Second-order bounds on the occupation of 1bg in trans-diazene

trans-Diazene, HNNH, is a chain H–N–N–H with dihedral angle τ (0° is cis), with its middle bond along z, lying in the yz plane when planar. It has N–H = 1.04 Å, N–N = 1.24 Å, ∠HNN = 107° and τ = 180°. Ĥ is the Coulomb Hamiltonian of 10 electrons (6 more are frozen) in 9 orbitals: 2bu² 3ag² 3bu² 1au² 4ag² of Hartree–Fock (RHF) in cc-pVDZ, and the span of their 4 most occupied MP2 natural virtuals. Its rounded integrals define a finite-basis problem, not the continuum one. Energies are in Eh, with totals counted from E(RHF) = −110.007 Eh. The Fock levels are 2bu −0.928 (70% on N), 3ag −0.660 (73% on N), 3bu −0.640 (95% on N), 1au −0.510 (100% on N), 4ag −0.398 (87% on N), 1bg 0.237 (100% on N), 4bu 0.696 (54% on N), 5ag 0.705 and 5bu 0.954. Percentages are uncertified weights of orbitals on sets of like atoms and, below, of vectors in excitations i → a of the RHF determinant (only the largest are listed).

ψ is the lowest of 1402 ¹Ag states (in C₂h), and A is the occupation of 1bg, the number of electrons in that orbital. Operators are projected on these states. Enclose ⟨A⟩ in ψ with a width quadratic in the error of the trial states φ: configuration interaction truncated by excitation rank. A sharp floor under the second level may be used. Bounds are rounded outwards. Widths are taken from the printed bounds; other table entries, intermediate steps and diagnostics use unrounded values.

As exceptions, shares of the width and ratios quoted in the text come from the printed numbers. The bound s on the sine of φ's angle to ψ is rounded up.

The one-electron matrix of A has the rounded eigenvalues 0 (×8), 1. Filling the unrounded ones from either end with 5 pairs gives A₋ = 0 ≤ A ≤ A₊ = 2. The second ¹Ag level (87% 4ag² → 1bg²), rounded down, is β = 0.320. A verified Cholesky factorization of Ĥ − β plus a rank-one term proves that only ψ lies below it (this step needs the whole matrix, and is not timed below). Let E and a be the means in φ, r = (Ĥ − E)φ, σ = ‖r‖ and f = (A − a)φ. By Temple and Eckart, the sine of φ's angle to ψ is at most s = σ/√(σ² + (β − E)²).

For x ⊥ φ, subtracting [Ĥ, |x⟩⟨φ| − |φ⟩⟨x|] from A leaves ⟨A⟩ unchanged since ψ is an eigenstate (the hypervirial theorem). In φ, the mean becomes a′ = a − 2⟨r, x⟩ and the spread ρ = ‖f − Kx‖, where K is Ĥ − E projected off φ. Splitting ψ along and across φ then puts ⟨A⟩ between a′ ∓ 2sρ + s²(A∓ − a′ ∓ 2σ‖x‖), and solving Kx ≈ f removes the term linear in s.

CISDTQ5 has E = −0.1153 and σ = 0.02056, so s = 0.02056/√(0.02056² + 0.4353²) ≈ 0.0472. It has a = 0.07813, ‖f‖ = 0.3687 and ⟨r, f⟩ = 0. On f, K has mean 1.1624 and root mean square 1.2718, so the best multiple is x = (1.1624/1.2718²) f = 0.719 f, with ρ = 0.3687×√(1 − (1.1624/1.2718)²) ≈ 0.150. With x minimizing ρ among m vectors f, Kf, …:
m | ms | ρ | ‖x‖ | a′ | 2sρ | lower | upper
0 | – | 0.369 | 0 | 0.07813 | 0.0348 | 0.043 | 0.118
1 | 6 | 0.150 | 0.265 | 0.07813 | 0.0141 | 0.063 | 0.097
2 | 13 | 0.0750 | 0.348 | 0.07858 | 0.00708 | 0.071 | 0.090
4 | 20 | 0.0214 | 0.388 | 0.07824 | 0.00202 | 0.0760 | 0.0846
8 | 30 | 0.00451 | 0.395 | 0.07828 | 0.000425 | 0.0776 | 0.0831
16 | 46 | 4.42×10⁻⁵ | 0.396 | 0.07828 | 4.17×10⁻⁶ | 0.0780 | 0.0827

At m = 16 the bounds are 0.07828 − 4.17×10⁻⁶ − 0.00223×(0.078 + 0.016) and 0.07828 + 4.17×10⁻⁶ + 0.00223×(1.922 + 0.016). The two terms in ρ are then 0.18% of the width, against 93% at m = 0. The last x is 83% 1au² → 1bg² and 7.2% 4ag² → 1bg², and its largest contributions to a′ − a are 1.3×10⁻⁵ (3ag² 1au² 4ag² → 1bg² 4bu² 5bu²), 1.2×10⁻⁵ (3ag² 3bu 1au² 4ag → 1bg² 4bu² 5ag 5bu) and 9.7×10⁻⁶ (2bu 3ag 1au² 4ag² → 1bg² 4bu 5ag 5bu²).

Diagonalization gives 0.078313, from which these errors are counted. Each row uses the first m within 15% of its best width, and the last column divides its width by 0.0783, the distance from RHF's 0 to the uncertified true 0.0783 (A₋ or A₊ marks a bound no better than that):
φ | dimension | σ | s | error of a | of the last a′ | width at m = 0 | m used | lower | upper | relative width
RHF | 1 | 0.471 | 0.828 | −0.078 | −0.078 | 1.4 | 0 | A₋ | 1.4 | 18
CISD | 72 | 0.146 | 0.323 | −0.011 | −0.0032 | 0.49 | 4 | 0.04 | 0.31 | 3.4
CISDT | 286 | 0.137 | 0.305 | −0.0099 | −0.0028 | 0.46 | 4 | 0.04 | 0.28 | 3.1
CISDTQ | 734 | 0.0257 | 0.0590 | −0.00030 | −4.9×10⁻⁵ | 0.095 | 16 | 0.0779 | 0.0851 | 0.092
CISDTQ5 | 1138 | 0.0206 | 0.0472 | −0.00018 | −2.9×10⁻⁵ | 0.075 | 16 | 0.0780 | 0.0827 | 0.060
CISDTQ56 | 1351 | 0.00223 | 0.00512 | −1.7×10⁻⁶ | −2.1×10⁻⁷ | 0.0077 | 16 | 0.078310 | 0.078364 | 0.00069

For RHF the commutator gains less than 15%. From CISD to CISDTQ56, s falls 63-fold, the plain width 64-fold and the corrected one 5000-fold. The largest changes of occupation from RHF are 1au −0.071, 4ag −0.023, 1bg +0.078, 4bu +0.022 and 5ag +0.022 (uncertified).

Changing N–N from 1.24 Å, with new orbitals, CISDTQ56 gives:
N–N | RHF | range | s | m | ρ | a′ | lower | upper
1.10 Å | 0 | [0, 2] | 0.0029 | 16 | 1.3×10⁻⁵ | 0.054295 | 0.054294 | 0.054311
1.40 Å | 0 | [0, 2] | 0.0092 | 16 | 0.00013 | 0.11616 | 0.11614 | 0.11633
1.50 Å | 0 | [0, 2] | 0.013 | 16 | 0.00025 | 0.14713 | 0.14709 | 0.14742

So ⟨A⟩ rises at each step from 1.10 Å to 1.50 Å.